Classical Heisenberg spins on the bcc lattice, with J₁, J₂ and J₄

The infinite bcc lattice consists of the integer points (x, y, z) with all three coordinates even or all odd, with metric R² = x² + y² + z². Each site has a classical unit vector S in three dimensions, and H = Σ J Sᵢ·Sⱼ, counting each pair once, with couplings labelled by symmetry class.

class | R² | example | pairs per site
1 | 3 | (0,0,0) to (1,1,1) | 4
2 | 4 | (0,0,0) to (2,0,0) | 3
4 | 11 | (0,0,0) to (3,1,1) | 12

Bound the ground-state energy per site, E₀, for (J₁, J₂, J₄) = (8, 3, 1), (−4, 2, −1), (4, 1, −1) and (10, 1, −1).

Decimal bounds are rounded outwards (lower ones down, upper ones up). Gaps come from the printed bounds.

The Luttinger–Tisza method relaxes |S| = 1 on every site to ⟨|S|²⟩ = 1 on average. The energy is then a quadratic form in Fourier modes, so E₀ ≥ min λ(k), where λ is Λ = ½ Σ J e^(ik·r), summed over the separations r. Here k·r = ux + vy + wz.
Λ = 4J₁ cos u cos v cos w + J₂(cos 2u + cos 2v + cos 2w) + 4J₄(cos 3u cos v cos w + cos u cos 3v cos w + cos u cos v cos 3w)

Symmetric points of the zone give:
k₁ = (0°, 0°, 0°): 4J₁ + 3J₂ + 12J₄
k₂ = (180°, 0°, 0°): 3J₂ − 4J₁ − 12J₄
k₃ = (90°, 90°, 0°): −J₂
k₄ = (90°, 90°, 90°): −3J₂

For (8, 3, 1), in terms of each class's mean C = ⟨Sᵢ·Sⱼ⟩, the energy per site is E = 32C₁ + 9C₂ + 12C₄ ≥ −53. A squared sum of the spins a, b, c, … of a cluster is never negative, and averaging it over the cluster's symmetry images constrains these means. Brackets give the classes of its pairs. Elaborate squares can do better than simple ones, but are listed only where they match the best bound from λ.
On the triangle a (−2,0,0), b (0,0,0), c (1,1,1) [bc in class 1; ab in 2; ac in 4], ⟨|a + b + 2c|²⟩ = 6 + 4C₁ + 2C₂ + 4C₄, so L₁ = 3 + 2C₁ + C₂ + 2C₄ ≥ 0.
On the triangle a (0,0,0), b (2,0,0), c (1,1,1) [ac, bc in 1; ab in 2], ⟨|a + b + 2c|²⟩ = 6 + 8C₁ + 2C₂, so L₂ = 3 + 4C₁ + C₂ ≥ 0. So E + 35 = 6L₁ + 3L₂ + 8(1 + C₁) ≥ 0.
In floating point, λ = 53, −35, −3, −9 at the symmetric points. The least found is −35, at k₂.
Collinear spins at azimuth k·r on the site at r, with k = (180°, 0°, 0°), all at polar angle 90° (as whenever none is given), have C = (−1, 1, −1) and E = −35. So E₀ = −35. Relative to the size of the upper bound, the gaps were 51% (bonds) and 0 (squares). The lower bound used only ⟨|S|²⟩ = 1, so it holds for every mode. The uniform mode has eigenvalue 53, so at magnetization M, E ≥ −35 + 88M², and a field h ≥ 176, which adds −hM, saturates the spins.

For (−4, 2, −1), E = −16C₁ + 6C₂ − 12C₄ ≥ −34.
On the sites of L₁, ⟨|a + b − 2c|²⟩ = 6 − 4C₁ + 2C₂ − 4C₄, so L₃ = 3 − 2C₁ + C₂ − 2C₄ ≥ 0. So E + 22 = 6L₃ + 4(1 − C₁) ≥ 0.
Here λ = −22, 34, −2, −6 at the symmetric points. The least found is −22, at k₁.
Collinear spins with k = (0°, 0°, 0°) have C = (1, 1, 1) and E = −22. So E₀ = −22. The gaps were 55% (bonds) and 0 (squares).

For (4, 1, −1), E = 16C₁ + 3C₂ − 12C₄ ≥ −31.
On the tetrahedron a (0,0,0), b (0,2,0), c (1,1,1), d (3,1,1) [ac, bc in 1; ab, cd in 2; ad, bd in 4], ⟨|a + b + c − d|²⟩ = 4 + 4C₁ − 4C₄, so L₄ = 1 + C₁ − C₄ ≥ 0.
On a (1,1,−1), b (0,0,0), c (2,0,0), d (0,2,0), e (1,1,1), f (3,1,1) [ab, ac, ad, be, ce, cf, de in 1; ae, bc, bd, ef in 2; af, cd in a further class 3, with R² = 8; bf, df in 4], ⟨|a + b + c + d + e − f|²⟩ = 6 + 10C₁ + 4C₂ − 4C₄, so L₅ = 3 + 5C₁ + 2C₂ − 2C₄ ≥ 0.
On the tetrahedron a (3,1,−1), b (0,0,0), c (0,2,0), d (3,1,1) [ad, bc in 2; ab, ac, bd, cd in 4], ⟨|b + c − a − d|²⟩ = 4 + 4C₂ − 8C₄, so L₆ = 1 + C₂ − 2C₄ ≥ 0. So E + 93/7 = (62/7)L₄ + (10/7)L₅ + (1/7)L₆ ≥ 0.
Here λ = 7, −1, −1, −3 at the symmetric points. A numerical search suggests the line k = (180° − q, q, q). Along it, with t = cos q, λ = 48t⁵ − 52t³ + 6t² − 3, which is least at t = 0.7646. The least found is −10.1927, at k = (139.9°, 40.1°, 40.1°). A grid of N steps along each reciprocal period misses at most B(2π/N)²/8, where B sums bounds on Λ's second derivatives in those phases. With B = 96, the grids N = 8, 64, 8192 (refined only where needed, in interval arithmetic) have the least λ = −9.8995, −10.1854, −10.1927, and so prove E₀ ≥ −17.4, −10.31, −10.1928, in 0.3 s.
Coplanar spins with k = (139.9°, 40.1°, 40.1°) have C = (−0.44756, 0.17021, 0.29520) and E ≤ −10.1927. So −10.1928 ≤ E₀ ≤ −10.1927. The gaps were 204% (bonds), 30% (squares) and 0.00098% (Luttinger–Tisza, all from the grid and rounding).

For (10, 1, −1), E = 40C₁ + 3C₂ − 12C₄ ≥ −55.
On a (0,0,0), b (2,0,0), c (0,2,0), d (−1,−1,1), e (1,1,1) [ad, ae, be, ce in 1; ab, ac in 2; bc, de in 3; bd, cd in 4], L₇ = ⟨|b + c + e − a − d|²⟩ = 5 + 4C₁ − 4C₂ − 4C₄ ≥ 0.
On the tetrahedron a (0,0,0), b (2,0,0), c (1,−1,1), d (1,1,1) [ac, ad, bc, bd in 1; ab, cd in 2], ⟨|a + b + c + d|²⟩ = 4 + 8C₁ + 4C₂, so L₈ = 1 + 2C₁ + C₂ ≥ 0. So E + 143/5 = (2/5)L₅ + (14/5)L₇ + (67/5)L₈ ≥ 0.
Here λ = 31, −25, −1, −3 at the symmetric points. A numerical search suggests the line k = (180° − q, q, q). Along it, with t = cos q, λ = 48t⁵ − 76t³ + 6t² − 3, which is least at t = 0.9472. The least found is −25.6056, at k = (161.3°, 18.7°, 18.7°). With B = 132, the grids N = 8, 64, 8192 have the least λ = −25.4853, −25.6006, −25.60556, and so prove E₀ ≥ −35.7, −25.76, −25.6056, in 0.6 s.
Coplanar spins with k = (161.3°, 18.7°, 18.7°) have C = (−0.849844, 0.794415, −0.500413) and E ≤ −25.6055. So −25.6056 ≤ E₀ ≤ −25.6055. The gaps were 115% (bonds), 12% (squares) and 0.00039% (Luttinger–Tisza, all from the grid and rounding).